Zero-point isotope shift between ⁸⁸Sr³⁵Cl and ⁸⁸Sr³⁷Cl

The ²Σ⁺ state of ⁸⁸Sr³⁵Cl, not rotating and with electron spin ignored, is modelled in cm⁻¹ on the whole line by

H = −0.970336 d²/dx² + V, V = 21690y² − 600y³ + 1700y⁴ − 400y⁵, y = 1 − e⁻ˣ < 1.

Here x = 1.2(r − 2.606) for a bond length r in Å, and the reduced mass 25.0171 u gives the kinetic coefficient K = 0.970336. V was fitted to CCSD(T)/def2-TZVPP energies from 2.35 to 2.96 Å (rms error 1 cm⁻¹ about its unrounded minimum) and made to keep a single well outside that range; the rounded numbers define H.

For ⁸⁸Sr³⁷Cl (reduced mass 26.0228 u) V is the same and K = 0.932835. With E(K) the lowest eigenvalue, bound Δ = E(0.970336) − E(0.932835), and the rms spread of r in ⁸⁸Sr³⁵Cl. All claims are about this model, not about experiment.

Bounds, including derived ones and any figure marked "at least", are rounded outwards (lower ones down, upper ones up). Percentages of Δ come from the printed bounds, and ⟨V⟩ is the printed upper bound less the kinetic energy.

Sturm's theorem gives V ≥ 21643(y − 4×10⁻⁵)² − 0.014, a Morse curve, so at each K used below

E(K) ≥ 0.99996√(21643K) − K/4 − 0.014.

This is 144.654 for ⁸⁸Sr³⁵Cl and 141.836 for ⁸⁸Sr³⁷Cl. The state exp(−px − be⁻ˣ) has kinetic energy Kp/2. For ⁸⁸Sr³⁵Cl, p = 149.08 and b = 149.6 give 72.328845 and ⟨V⟩ ≈ 72.552794, so E ≤ 144.881639, with energy variance 0.1109. For ⁸⁸Sr³⁷Cl, p = 152.08 and b = 152.6 give 70.932773 and ⟨V⟩ ≈ 71.125316, so E ≤ 142.058089, with energy variance 0.1009. From V ≥ 21600y², the next levels are at least 432.1 and 423.7. Temple's inequality subtracts 0.1109/287.22 and 0.1009/281.64, leaving the lower bounds 144.881252 and 142.057730.

Subtracting gives 2.59 ≤ Δ ≤ 3.05 with the Morse bound. But H is linear in K, so E(K) is concave, and the slope Δ/0.037501 lies between those of chords reaching a distance h further out on either side, to fictitious masses. Errors in E are then multiplied by 0.037501/h, while curvature costs more as h grows. With h = 0.1, the Morse formula gives E(1.070336) ≥ 151.913 and E(0.832835) ≥ 134.029, so

(151.913 − 144.881639)/0.1 ≤ Δ/0.037501 ≤ (142.058089 − 134.029)/0.1, or 2.63 ≤ Δ ≤ 3.02.

The table repeats this with three grades of bound on E, each also calculated at the fictitious masses. The last multiplies the trial state by a sextic in y (6 ms per mass), which gives [144.8815207, 144.8815208] and [142.0579788, 142.0579789] for the two real ones.

Δ from | Morse | Temple | Temple, 7 functions
subtraction | [2.59, 3.05] | [2.82316, 2.82391] | [2.8235418, 2.8235420]
h = 0.5 | [2.48, 3.41] | [2.50, 3.40] | [2.50, 3.40]
h = 0.1 | [2.63, 3.02] | [2.72, 2.94] | [2.72, 2.94]
h = 0.04 | [2.54, 3.09] | [2.76, 2.89] | [2.76, 2.89]
h = 0.009 | [1.8, 3.8] | [2.787, 2.861] | [2.789, 2.859]
h = 0.002 | [−1.5, 7.1] | [2.787, 2.860] | [2.794, 2.854]

With the Morse bound, chords at h = 0.1 narrow the width from 16% of Δ to 14%. With Temple's, subtraction (0.027% of Δ) beats the best chords (2.6%, at h = 0.002). With 7 functions, subtraction (7.1×10⁻⁶% of Δ) beats the best chords (2.1%, at h = 0.002). The table's best ends give 2.8235418 ≤ Δ ≤ 2.8235420 cm⁻¹. The harmonic rule √21690·(√0.970336 − √0.932835) = 2.83100 is too high by at least 0.0074; less the Morse term 0.037501/4 it is 2.82162, too low by at least 0.0019.

The slope dE/dK is ⟨−d²/dx²⟩. Chords to K = 0.970336 ± 0.001, with 11 functions, put it between 74.536 and 74.576, so Heisenberg's inequality gives Var x ≥ 1/(4·74.576). In the other direction, the sum rule Σₙ(Eₙ − E₀)|x₀ₙ|² = 0.970336 gives Var x ≤ 0.970336/(E₁ − E₀). From V ≥ 21600y², E₂ ≥ 717, and Lehmann's method with 10 functions proves E₁ − E₀ ≥ 288.351. Dividing by the scale 1.2 Å⁻¹, the rms spread of r in ⁸⁸Sr³⁵Cl lies in [4.8249, 4.8342] pm. A grid solution has 4.8298 pm, with 0.36% of the sum rule beyond n = 1 (both uncertified). The harmonic value 4.81914 pm is too low by at least 0.0057 pm.

Gaps and ratios use the printed bounds unless stated. Intermediate decimals and uncertified values are each rounded from full precision.